From DQG towards DQG+T1+T2, one inequality at a time: triplet p-benzyne (C₆H₄), (8e, 8o)

The model geometry, chosen for the triplet, is planar D2h, with these bond lengths in Å: C1–C2, C1–C6, C3–C4, C4–C5 1.38; C2–C3, C5–C6 1.41; C2–H1, C3–H2, C5–H3, C6–H4 1.09. Angles: C6–C1–C2 127°, H1–C2–C1 122°. H is the Coulomb Hamiltonian of 8 electrons in the 8 natural orbitals of a ³B₁u CASSCF/cc-pVDZ solution, with 16 inner orbitals (5 ag, 3 b₃g, 4 b₁u, 4 b₂u) kept full. This finite model is defined by its integrals in double precision, and its lower bounds say nothing about the continuum.

Orbitals (D2h labels; main atomic weights):
1 (b₃u): π(C–C); C2/C3/C5/C6 2p 66%, C1/C4 2p 34%
2 (b₁g): π(C2–C3, C5–C6); C2/C3/C5/C6 2p 99%
3 (b₂g): π(C–C); C1/C4 2p 64%, C2/C3/C5/C6 2p 34%
4 (b₁u): nonbonding; C1/C4 2p 81%, C1/C4 2s 14%
5 (ag): nonbonding; C1/C4 2p 72%, C1/C4 2s 18%
6 (b₃u): π*(C–C); C1/C4 2p 65%, C2/C3/C5/C6 2p 34%
7 (au): π*(C2–C3, C5–C6); C2/C3/C5/C6 2p 99%
8 (b₂g): π*(C–C); C2/C3/C5/C6 2p 65%, C1/C4 2p 35%

The determinant Φ with occupations |22211000⟩ and unpaired spins up lies at −229.4140 hartree. E is H's lowest triplet eigenvalue, in millihartree (mEh) from there, and −E will be called the correlation energy. Starting from the DQG lower bound, how much does each short violated inequality of type T1 or T2 buy?

Energy bounds are rounded outwards (lower ones down, upper ones up). The gaps and percentages that follow come from the printed numbers.

⟨H⟩ is linear in the one- and two-electron density matrices (the moments), so its minimum under conditions that every state obeys is a lower bound, here certified in interval arithmetic. The minimizing moments are called the optimum. With annihilators a, occupations n = a†a and their total N, ⟨B†B⟩ ≥ 0 for any linear combination B of monomials aa (D), a†a† (Q) or a†a (G). For aaa (T1) or a†aa (T2), the three-electron terms cancel in ⟨B†B + BB†⟩ ≥ 0. With S_z = S = 1, the sum rules are ⟨X(N↑ − 5)⟩ = ⟨X(N↓ − 3)⟩ = ⟨XS₊⟩ = 0 for X = 1 or a†a.

Full CI (300 ³B₁u functions) gives a state Ψ with the leading weights |22211000⟩ 0.867, |21111110⟩ 0.032, |20211020⟩ 0.022, |22011200⟩ 0.020, |12111101⟩ 0.013, |11211011⟩ 0.013 and occupations 1.957, 1.897, 1.888, 1.001, 0.999, 0.112, 0.105, 0.040. Ψ proves E ≤ −78.739 and is numerically exact, so a lower bound's gap to that is its own slack. DQG gives E ≥ −92.63, a gap of 18% of the correlation energy, and DQG+T1+T2 gives E ≥ −79.438 (0.89%, in 6.7 s). Each step below finds a few monomials that expose a violation in the last optimum, imposes the condition on all their combinations (a small block of its matrix), and minimizes again. Progress is given as a share of the way from DQG to DQG+T1+T2. Moments are uncertified, and those of the DQG optimum include the occupations 1.947, 1.884, 1.869, 1.006, 0.995, 0.127, 0.120, 0.052.

Step 1. The optimum violates T2 on orbitals 3 [π(C–C)], 7 [π*(C2–C3, C5–C6)] and 8 [π*(C–C)]. For B = a†₇↓a₈↑a₃↑ (braces are anticommutators), {B†, B} = n₃↑(1−n₇↓)n₈↑ + (1−n₃↑)n₇↓(1−n₈↑) = n₇↓ − n₃↑n₇↓ + n₃↑n₈↑ − n₇↓n₈↑ has the mean 0.010 in Ψ, but −0.008 in that optimum. Then E ≥ −92.54, up by 0.09, and 0.7% of the way.

Step 2. The optimum violates T2 on orbitals 1 [π(C–C)], 2 [π(C2–C3, C5–C6)] and 6 [π*(C–C)]. For B = a†₂↑a₆↓a₁↓, {B†, B} = n₁↓(1−n₂↑)n₆↓ + (1−n₁↓)n₂↑(1−n₆↓) = n₂↑ − n₁↓n₂↑ + n₁↓n₆↓ − n₂↑n₆↓ has the mean 0.011 in Ψ, but −0.007 in that optimum. Then E ≥ −92.47, up by 0.07, and 1.2% of the way.

Step 3. The optimum violates T1 on orbitals 1 [π(C–C)], 2 [π(C2–C3, C5–C6)], 3 [π(C–C)], 6 [π*(C–C)] and 7 [π*(C2–C3, C5–C6)]. Take B₁ = a₃↑a₂↓a₁↓ and B₂ = a₇↑a₆↓a₁↓.
rounded mean of | Ψ | after step 2
{B₁†, B₁} = n₁↓n₂↓n₃↑ + (1−n₁↓)(1−n₂↓)(1−n₃↑) = 1 − n₁↓ − n₂↓ − n₃↑ + n₁↓n₂↓ + n₁↓n₃↑ + n₂↓n₃↑ | 0.901 | 0.909
{B₂†, B₂} = n₁↓n₆↓n₇↑ + (1−n₁↓)(1−n₆↓)(1−n₇↑) | 0.020 | 0.005
{B₁†, B₂} = [n₁↓ + (1−n₁↓)]a†₂↓a†₃↑a₇↑a₆↓ = a†₂↓a†₃↑a₇↑a₆↓ | −0.086 | −0.095
In the last column the cross term's size exceeds the Cauchy–Schwarz limit √(0.909×0.005) = 0.067. For B = B₁ + 7B₂, ⟨B†B + BB†⟩ = 0.909 + 49×0.005 − 14×0.095 = −0.176, against 0.677 in Ψ. Then E ≥ −92.41, up by 0.06, and 1.7% of the way.

Step 4. The optimum violates T2 on orbitals 1 [π(C–C)], 2 [π(C2–C3, C5–C6)] and 6 [π*(C–C)]. Take B₁ = a†₁↑a₆↓a₂↓ and B₂ = a†₂↑a₆↓a₁↓.
rounded mean of | Ψ | after step 3
{B₁†, B₁} = (1−n₁↑)n₂↓n₆↓ + n₁↑(1−n₂↓)(1−n₆↓) = n₁↑ − n₁↑n₂↓ − n₁↑n₆↓ + n₂↓n₆↓ | 0.030 | 0.034
{B₂†, B₂} = n₁↓(1−n₂↑)n₆↓ + (1−n₁↓)n₂↑(1−n₆↓) | 0.011 | 0.000
{B₁†, B₂} = −[n₆↓ + (1−n₆↓)]a†₂↑a†₂↓a₁↓a₁↑ = −a†₂↑a†₂↓a₁↓a₁↑ | −0.009 | −0.014
In the last column B₂ has a mean square of about zero, which by Cauchy–Schwarz leaves no room for such a cross term. For B = B₁ + 2B₂, ⟨B†B + BB†⟩ = 0.034 + 4×0.000 − 4×0.014 = −0.022, against 0.038 in Ψ. Then E ≥ −92.31, up by 0.10, and 2.4% of the way.

Step 5. The optimum violates T2 on orbitals 3 [π(C–C)], 7 [π*(C2–C3, C5–C6)] and 8 [π*(C–C)]. Take B₁ = a†₈↓a₇↑a₃↑ and B₂ = a†₇↓a₈↑a₃↑.
rounded mean of | Ψ | after step 4
{B₁†, B₁} = n₃↑n₇↑(1−n₈↓) + (1−n₃↑)(1−n₇↑)n₈↓ = n₈↓ + n₃↑n₇↑ − n₃↑n₈↓ − n₇↑n₈↓ | 0.030 | 0.033
{B₂†, B₂} = n₃↑(1−n₇↓)n₈↑ + (1−n₃↑)n₇↓(1−n₈↑) | 0.010 | 0.000
{B₁†, B₂} = −[n₃↑ + (1−n₃↑)]a†₇↑a†₇↓a₈↓a₈↑ = −a†₇↑a†₇↓a₈↓a₈↑ | −0.008 | −0.014
In the last column B₂ has a mean square of about zero, which by Cauchy–Schwarz leaves no room for such a cross term. For B = B₁ + 2B₂, ⟨B†B + BB†⟩ = 0.033 + 4×0.000 − 4×0.014 = −0.023, against 0.038 in Ψ. Then E ≥ −92.20, up by 0.11, and 3.3% of the way.

Step 6. The optimum violates T2 on orbitals 1, 3 [π(C–C)], 5 [nonbonding] and 6, 8 [π*(C–C)]. Take B₁ = a†₅↑a₈↓a₃↑ and B₂ = a†₅↑a₆↓a₁↑.
rounded mean of | Ψ | after step 5
{B₁†, B₁} = n₃↑(1−n₅↑)n₈↓ + (1−n₃↑)n₅↑(1−n₈↓) = n₅↑ − n₃↑n₅↑ + n₃↑n₈↓ − n₅↑n₈↓ | 0.042 | 0.041
{B₂†, B₂} = n₁↑(1−n₅↑)n₆↓ + (1−n₁↑)n₅↑(1−n₆↓) | 0.016 | 0.005
{B₁†, B₂} = [(1−n₅↑) + n₅↑]a†₃↑a†₈↓a₆↓a₁↑ = a†₃↑a†₈↓a₆↓a₁↑ | −0.018 | −0.020
In the last column the cross term's size exceeds the Cauchy–Schwarz limit √(0.041×0.005) = 0.014. For B = B₁ + 2B₂, ⟨B†B + BB†⟩ = 0.041 + 4×0.005 − 4×0.020 = −0.019, against 0.034 in Ψ. Then E ≥ −92.19, up by 0.01, and 3.3% of the way.

Step 7. The optimum violates T2 on orbitals 2 [π(C2–C3, C5–C6)], 3 [π(C–C)] and 7 [π*(C2–C3, C5–C6)]. Take B₁ = a†₂↑a₇↑a₃↑ and B₂ = a†₃↓a₇↑a₂↓.
rounded mean of | Ψ | after step 6
{B₁†, B₁} = (1−n₂↑)n₃↑n₇↑ + n₂↑(1−n₃↑)(1−n₇↑) = n₂↑ − n₂↑n₃↑ − n₂↑n₇↑ + n₃↑n₇↑ | 0.0550 | 0.0498
{B₂†, B₂} = n₂↓(1−n₃↓)n₇↑ + (1−n₂↓)n₃↓(1−n₇↑) | 0.0072 | 0.0009
{B₁†, B₂} = [n₇↑ + (1−n₇↑)]a†₃↑a†₃↓a₂↓a₂↑ = a†₃↑a†₃↓a₂↓a₂↑ | 0.0112 | 0.0165
In the last column the cross term's size exceeds the Cauchy–Schwarz limit √(0.0498×0.0009) = 0.0067. For B = B₁ − 2B₂, ⟨B†B + BB†⟩ = 0.0498 + 4×0.0009 − 4×0.0165 = −0.0126, against 0.0390 in Ψ. Then E ≥ −92.18, up by 0.01, and 3.4% of the way.

Step 8. The optimum violates T2 on orbitals 1 [π(C–C)], 2 [π(C2–C3, C5–C6)], 6 [π*(C–C)], 7 [π*(C2–C3, C5–C6)] and 8 [π*(C–C)]. Take B₁ = a†₆↓a₇↑a₁↑ and B₂ = a†₆↓a₈↑a₂↑.
rounded mean of | Ψ | after step 7
{B₁†, B₁} = n₁↑(1−n₆↓)n₇↑ + (1−n₁↑)n₆↓(1−n₇↑) = n₆↓ − n₁↑n₆↓ + n₁↑n₇↑ − n₆↓n₇↑ | 0.038 | 0.042
{B₂†, B₂} = n₂↑(1−n₆↓)n₈↑ + (1−n₂↑)n₆↓(1−n₈↑) | 0.011 | −0.001
{B₁†, B₂} = [(1−n₆↓) + n₆↓]a†₁↑a†₇↑a₈↑a₂↑ = a†₁↑a†₇↑a₈↑a₂↑ | −0.011 | −0.012
The last column's −0.001 for B₂ is already impossible, and the cross term makes it worse. For B = B₁ + 3B₂, ⟨B†B + BB†⟩ = 0.042 − 9×0.001 − 6×0.012 = −0.039, against 0.071 in Ψ. Then E ≥ −92.15, up by 0.03, and 3.6% of the way.

Some later steps, taken in the same way:
step | type | the block's lowest eigenvalue | E ≥ | of the way | gap over −E
10 | T1 | −0.0044 | −91.99 | 4.9% | 17%
15 | T1 | −0.0043 | −91.79 | 6.4% | 17%
20 | T1 | −0.0036 | −91.62 | 7.7% | 16%
30 | T1 | −0.0025 | −91.43 | 9.1% | 16%
40 | T1 | −0.0018 | −91.23 | 11% | 16%

At step 10, withdrawing the block of step 1, 2, 3, 4, 5, 6, 7 or 8 would cost under 0.01, under 0.01, 0.04, 0.06, 0.08, 0.02, 0.01 or 0.02 mEh. After step 40, the whole matrices still have an eigenvalue of −0.0097 in T1 and −0.017 in T2.